Temple and Schur bounds for Cu₂Cr₂Ni as an edge-capped square

Sites 1, 2 are Cu²⁺ (s = 1/2); sites 3, 4 are Cr³⁺ (s = 3/2); site 5 is Ni²⁺ (s = 1). H = Σ J Sᵢ·Sⱼ over 6 bonds (model values, cm⁻¹):
J = 40 on 1–5
J = 36 on 2–5
J = −11 on 2–3
J = −10 on 1–2, 1–4
J = 6 on 3–4
Bound E(S), the lowest energy of total spin S, and find the ground state's spin.

Bounds are rounded outwards (lower ones down, upper ones up), and the squared elements w and the terms of Schur's sum are rounded up. Errors and differences come from the printed numbers.

With S(…) summing spins, H is H₀ = −10 S₁·S₂ + 36 S(1,2)·S₅ + 6 S₃·S₄ plus V = −10 S₁·S₄ + 4 S₁·S₅ − 11 S₂·S₃. If S(1,2), S(1,2,5) and S(3,4) have spins a, b and c, H₀ has Kambe's levels ε = −23 a(a+1) + 18 b(b+1) + 3 c(c+1) − 51. Piece by piece,
  −10 S₁·S₄ ≥ −10×(1/2)×(3/2) = −7.5
  4 S₁·S₅ ≥ −4×(1/2)×(1 + 1) = −4
  −11 S₂·S₃ ≥ −11×(1/2)×(3/2) = −8.25
So V ≥ −7.5 − 4 − 8.25 = −19.75.

By Weyl, a sector's nth level is at least its nth ε − 19.75; ρ is this bound for n = 2. Its first Kambe state has ⟨H⟩ = η ≥ E, where each bond of V adds J × projection factors × the dot product of the groups it joins. V's squared elements w to other states follow from 6j symbols, and only nonzero ones are listed. Temple gives E ≥ η − Σw/(ρ − η) if η < ρ. The Schur complement gives E ≥ L if L < ρ and Σ w/(ε − 19.75 − L) ≤ η − L.

S = 0, 4 multiplets: (a, b, c) = (1, 0, 0) at ε = −97, (1, 1, 1) at −55, (0, 1, 1) at −9, (1, 2, 2) at 29.
  η = −97 + 0 + 4×(1/2)×(−2) + 0 = −101, and ρ = −74.75.
  To (1, 1, 1) at −55: w = (−10 + 11)²×5/8 = 0.625
  To (0, 1, 1) at −9: w = (−10 − 11)²×5/16 < 137.9
  Temple: E ≥ −101 − 138.525/26.25 ≥ −106.28.
  Schur: L = −102.89 works, as 0.625/28.14 + 137.9/74.14 ≤ 0.023 + 1.86 = 1.883 ≤ 1.89.

S = 1, 10 multiplets: (a, b, c) = (1, 0, 1) at ε = −91, (1, 1, 0) at −61, (1, 1, 1) at −55, (1, 1, 2) at −43, …
  η = −91 + 0 + 4×(1/2)×(−2) + 0 = −95, and ρ = −80.75.
  To (1, 1, 0) at −61: w = (−10 + 11)²×5/24 < 0.2084
  To (1, 1, 1) at −55: w = (−10 − 11)²×1/12 = 36.75
  To (1, 1, 2) at −43: w = (−10 + 11)²×1/3 < 0.3334
  To (0, 1, 0) at −15: w = (−10 − 11)²×5/48 < 45.94
  To (0, 1, 1) at −9: w = (−10 + 11)²×1/24 < 0.04167
  To (0, 1, 2) at 3: w = (−10 − 11)²×1/6 = 73.5
  Temple: E ≥ −95 − 156.77347/14.25 ≥ −106.01.
  Schur: L = −98.22 works, as 0.2084/17.47 + 36.75/23.47 + 0.3334/35.47 + 45.94/63.47 + 0.04167/69.47 + 73.5/81.47 ≤ 0.012 + 1.566 + 0.01 + 0.724 + 0.001 + 0.903 = 3.216 ≤ 3.22.

S = 2, 11 multiplets: (a, b, c) = (1, 0, 2) at ε = −79, (1, 1, 1) at −55, (1, 1, 2) at −43, (1, 1, 3) at −25, …
  η = −79 + 0 + 4×(1/2)×(−2) + 0 = −83, and ρ = −74.75.
  To (1, 1, 1) at −55: w = (−10 + 11)²×1/5 = 0.2
  To (1, 1, 2) at −43: w = (−10 − 11)²×1/4 = 110.25
  To (1, 1, 3) at −25: w = (−10 + 11)²×7/40 = 0.175
  To (0, 1, 1) at −9: w = (−10 − 11)²×1/10 = 44.1
  To (0, 1, 2) at 3: w = (−10 + 11)²×1/8 = 0.125
  To (0, 1, 3) at 21: w = (−10 − 11)²×7/80 < 38.59
  Temple: E ≥ −83 − 193.44/8.25 ≥ −106.45, worse than Weyl's −98.75.
  Schur: L = −88.48 works, as 0.2/13.73 + 110.25/25.73 + 0.175/43.73 + 44.1/59.73 + 0.125/71.73 + 38.59/89.73 ≤ 0.015 + 4.285 + 0.005 + 0.739 + 0.002 + 0.431 = 5.477 ≤ 5.48.

Diagonalization certifies −102.5212 ≤ E(0) ≤ −102.5211. Errors from that upper end, relative to η − E ≈ −101 + 102.5211 = 1.5211, with Schur and Ritz keeping the lowest Kambe states exactly:
  Weyl: ≥ −116.75 (935%)
  Temple: ≥ −106.28 (247%)
  1 state: ≥ −102.89 (24%), ≤ −101 (100%)
  2 states: ≥ −102.89 (24%), ≤ −101.01 (99.3%)
  3 states: ≥ −102.5291 (0.53%), ≤ −102.497 (1.6%)
With the true second level, about −51.85, in place of ρ, Temple's formula would give −101 − 138.525/49.15 ≈ −103.82, an error of 85%.

For other spins Weyl gives E(3) ≥ −80.75 from (1, 0, 3), E(4) ≥ −44.75 from (1, 1, 3), E(5) ≥ 27.25 from (1, 2, 3). So S = 0 is lowest, by between −98.22 + 102.5211 = 4.3011 and −95 + 102.5212 = 7.5212 cm⁻¹.